Certified correlations of the spin-½ Heisenberg comb

Each cell n ∈ ℤ has spins aₙ and bₙ of length ½ (ħ = 1), and

H = Σₙ [aₙ·aₙ₊₁ + 1.5 aₙ·bₙ].

Bound the mean of O = aₙ·aₙ₊₁, averaged over n, in every ground state, and then other correlations.

Bounds, including those on probabilities, are rounded outwards (lower ones down, upper ones up). Widths and probabilities come from the printed bounds.

The spectrum of O runs from −0.75 to 0.25. A matrix-product state of bond dimension χ = 32 has energy at most U = −1.1962 per cell. A ground state of H is a trial state for H + tΣₙO, so if that operator's energy is at least L(t), then t⟨O⟩ ≥ L(t) − U.

For t = 0.25, that operator is the sum of the translates of

K = 0.7 a₁·a₂ + 0.55 a₂·a₃ + 0.2 a₁·b₁ + 1.3 a₂·b₂.

The sectors of K begin at −1.2614 for total spin ½, −1.101 for 3/2 and 0.6875 for 5/2. So ⟨O⟩ ≥ (−1.262 + 1.1962)/0.25 ≥ −0.264.

For t = −0.25, take

K = 0.4 a₁·a₂ + 0.35 a₂·a₃ + 0.1 a₁·b₁ + 1.4 a₂·b₂.

The sectors of K begin at −1.170 for total spin ½, −1.081 for 3/2 and 0.5625 for 5/2. So ⟨O⟩ ≤ (−1.170 + 1.1962)/(−0.25) ≤ −0.104.

Averaged over translations, any state's density matrix on the consecutive sites b₁, a₂, b₂, a₃, b₃, a₄, b₄, a₅, b₅, a₆ (written b₁…a₆) has equal marginals on its first and last eight spins. Minimizing the energy over all such matrices, at round values of t picked with hindsight from the optimization below, gives:

t | L(t) | ⟨O⟩
−0.1 | −1.1824 | ≤ −0.138
−0.05 | −1.1892 | ≤ −0.140
−0.02 | −1.19346 | ≤ −0.137
0.02 | −1.19942 | ≥ −0.161
0.05 | −1.2041 | ≥ −0.158
0.1 | −1.2122 | ≥ −0.160

With t optimized for each side (in places only coarsely), and shown rounded, the interval closes as follows. Each row rests on separate certificates, which are not printed. Widths are fractions of the operator's spectral range.

best cluster tried of each length, by L(0) | L(0) | best t found (lower, upper) | ⟨O⟩ | width | time
a₁b₁a₂ | −1.287 | 0.91, −0.7076 | −0.580 to −0.084 | 50% | 0.1 s
a₁…b₂ | −1.287 | 0.89, −0.7066 | −0.580 to −0.084 | 50% | 0.04 s
a₁…a₃ | −1.209 | 0.347, −0.33 | −0.255 to −0.110 | 15% | 0.05 s
b₁…a₄ | −1.2018 | 0.243, −0.24 | −0.212 to −0.119 | 9.3% | 0.08 s
a₁…a₄ | −1.1988 | 0.16, −0.167 | −0.189 to −0.127 | 6.2% | 0.09 s
a₁…b₄ | −1.1988 | 0.16, −0.167 | −0.189 to −0.127 | 6.2% | 0.2 s
a₁…a₅ | −1.19679 | 0.083, −0.083 | −0.165 to −0.136 | 2.9% | 0.4 s
b₁…a₆ | −1.19641 | 0.050, −0.050 | −0.158 to −0.140 | 1.8% | 4 s

Without any U, b₁…a₆ allows −0.468 to 0.25; with U = −0.62499 (χ = 1), −0.462 to 0.212; with U = −1.15 (χ = 2), −0.269 to −0.028; with U = −1.1948 (χ = 4), −0.172 to −0.126.

The same method bounds other means. The last two columns, from the density matrix that gives L(0) and from the trial state, are uncertified.

operator | spectral range | proved on b₁…a₆ | width | at L(0) | trial state
aₙ·aₙ₊₁ | 1 | −0.158 to −0.140 | 1.8% | −0.149 | −0.148
aₙ·bₙ | 1 | −0.704 to −0.692 | 1.2% | −0.698 | −0.699
bₙ·aₙ₊₁ | 1 | 0.118 to 0.130 | 1.2% | 0.124 | 0.123
bₙ·aₙ₊₂ | 1 | −0.047 to −0.028 | 1.9% | −0.037 | −0.034
aₙ·aₙ₊₂ | 1 | 0.028 to 0.045 | 1.7% | 0.036 | 0.033
bₙ·bₙ₊₂ | 1 | 0.028 to 0.046 | 1.8% | 0.037 | 0.034
bₙ·aₙ₊₃ | 1 | 0.008 to 0.033 | 2.5% | 0.021 | 0.010
aₙ·aₙ₊₃ | 1 | −0.033 to −0.003 | 3.0% | −0.021 | −0.009
bₙ·bₙ₊₃ | 1 | −0.036 to −0.003 | 3.3% | −0.022 | −0.010

These averages over n have consequences. The spins aₙ and bₙ are entangled for at least some n, as −0.692 < −0.25, the limit for separable states, and form a singlet with mean probability 94.2 to 95.4%.